Weighted Anderson clusters for a spin-½ Heisenberg strip with four sites, one square and one pentagon per cell

Each cell n ∈ ℤ has spins aₙ, bₙ, cₙ and dₙ of length ½ (ħ = 1), and

H = Σₙ [aₙ·bₙ + 0.5 (aₙ·cₙ + bₙ·aₙ₊₁) + bₙ·dₙ + cₙ·bₙ₊₁ + dₙ·cₙ₊₁].

Bound the ground-state energy per cell, e, by sharing each coupling among its copies in a finite cluster, equally and then optimally.

Gaps come from the printed, rounded bounds.

If the translates of K add up to H, then e is at least K's lowest level. All bounds are verified and rounded outwards. On the consecutive sites b₁, c₁, d₁, a₂, b₂, c₂ (written b₁…c₂), equal shares give

K = a₂·b₂ + (1/2) (a₂·c₂ + b₁·a₂) + b₁·d₁ + c₁·b₂ + d₁·c₂.

The sectors of K begin at −2.39501 for total spin 0 (5 multiplets), −1.960 for 1 (9), −0.521 for 2 (5) and 1.25 for 3 (1). The lowest is a root of 16λ³ + 44λ² + 4λ − 23. So e ≥ −2.396.

On d₁…b₃, equal shares give

K = (1/2) (a₂·b₂ + a₃·b₃ + a₂·c₂ + b₂·a₃) + b₂·d₂ + c₂·b₃ + d₁·c₂.

The sectors of K begin at −2.1642 for total spin ½ (14 multiplets), −1.891 for 3/2 (14), −0.510 for 5/2 (6) and 1.25 for 7/2 (1). So e ≥ −2.165.

The lowest multiplet has ⟨a₂·b₂⟩ = −0.19 and ⟨a₃·b₃⟩ = −0.62. To first order, moving part of a positive coupling to a copy with a higher mean raises the level. Optimizing and rounding gives

K = 0.85 a₂·b₂ + 0.15 a₃·b₃ + 0.5 a₂·c₂ + b₂·d₂ + 0.5 b₂·a₃ + c₂·b₃ + d₁·c₂.

The sectors of K begin at −2.064 for total spin ½, −2.055 for 3/2, −0.513 for 5/2 and 1.25 for 7/2. So e ≥ −2.064. This cluster's −2.062 in the table below uses the shares before rounding.

Matrix-product states of bond dimension χ give e ≤ −1.323 (χ = 2), −1.636 (χ = 4), −1.753 (χ = 8), −1.774 (χ = 16) and −1.779 (χ = 32 to 48). For 13 of the 29 clusters tried, picked by their results, the table has the lower bound with equal shares, that level's total spin, and the bound with optimized shares. A gap is the distance to −1.779 as a fraction of |e| ≈ 1.779.

cluster | spins | states | equal shares | total spin | gap | optimized | gap | time
b₁…c₂ | 6 | 64 | −2.396 | 0 | 35% | −2.396 | 35% | 0.01 s
d₁…b₃ | 7 | 128 | −2.165 | ½ | 22% | −2.062 | 16% | 0.04 s
c₁…b₃ | 8 | 256 | −2.129 | 1 | 20% | −1.986 | 12% | 0.04 s
a₁…a₃ | 9 | 512 | −2.127 | 3/2 | 20% | −2.025 | 14% | 0.05 s
b₁…b₃ | 9 | 512 | −2.107 | ½ | 18% | −1.905 | 7.1% | 0.05 s
c₁…c₃ | 9 | 512 | −1.996 | ½ | 12% | −1.914 | 7.6% | 0.07 s
d₁…d₃ | 9 | 512 | −2.044 | ½ | 15% | −1.961 | 10% | 0.06 s
b₁…c₃ | 10 | 1024 | −2.070 | 0 | 16% | −1.891 | 6.3% | 0.1 s
b₁…d₃ | 11 | 2048 | −2.030 | ½ | 14% | −1.871 | 5.2% | 0.2 s
c₁…b₄ | 12 | 4096 | −2.008 | 1 | 13% | −1.851 | 4.0% | 0.4 s
b₁…b₄ | 13 | 8192 | −2.008 | ½ | 13% | −1.834 | 3.1% | 0.6 s
c₁…c₄ | 13 | 8192 | −1.900 | ½ | 6.8% | −1.839 | 3.4% | 0.6 s
b₁…c₄ | 14 | 16384 | −1.973 | 0 | 11% | −1.827 | 2.7% | 2 s

So −1.827 ≤ e ≤ −1.779. The lower bound comes from the row b₁…c₄, by a separate certificate that is not printed. Optimized, b₁…c₃ already beats the −1.900 of 13 spins with equal shares. On b₁…d₃ optimizing gains 0.159. With the rest kept equal, reweighting aₙ·bₙ, bₙ·dₙ, cₙ·bₙ₊₁ and dₙ·cₙ₊₁ alone recovers 62% of the unrounded gain; aₙ·cₙ and bₙ·aₙ₊₁ alone, 47% (separate gains need not add up).

On b₁…c₄, the rounded shares below, listed from left to right, prove e ≥ −1.828. This cluster's −1.827 in the table above uses the shares before rounding. At the optimum, some state of the lowest level gives all copies of a term one mean. The means are uncertified.

term | copies' means at equal shares | new shares | common mean at the optimum | trial state
aₙ·bₙ | −0.26, −0.62, −0.65 | 0.35, 0.57, 0.08 | −0.467 | −0.560
aₙ·cₙ | −0.41, −0.05, −0.14 | 0.25, 0.23, 0.02 | −0.168 | −0.106
bₙ·dₙ | −0.50, −0.25, −0.25 | 0.17, 0.42, 0.41 | −0.346 | −0.282
bₙ·aₙ₊₁ | −0.45, −0.03, −0.10 | 0, 0.28, 0.22 | −0.166 | −0.093
cₙ·bₙ₊₁ | −0.60, −0.20, −0.25 | 0.18, 0.59, 0.23 | −0.294 | −0.245
dₙ·cₙ₊₁ | −0.47, −0.62, −0.66 | 0.45, 0.43, 0.12 | −0.553 | −0.593

Periodic rings have the uncertified energies per cell −1.5949 for 2 cells (above [−1.827, −1.779]), −1.7399 for 3 (above) and −1.7995 for 4 (inside).

With coupling J on aₙ·bₙ, bₙ·dₙ, cₙ·bₙ₊₁ and dₙ·cₙ₊₁, the cluster d₁…b₃ has these rounded best shares. The upper bounds use χ ≤ 16.

J | equal-share bound | shares of aₙ·bₙ | e ≥ | e ≤
0.25 | −0.873 | 0.18, 0.07 | −0.857 | −0.773
0.5 | −1.214 | 0.36, 0.14 | −1.166 | −1.073
1.5 | −3.186 | 1.25, 0.25 | −3.051 | −2.625
2 | −4.221 | 1.9, 0.1 | −4.041 | −3.483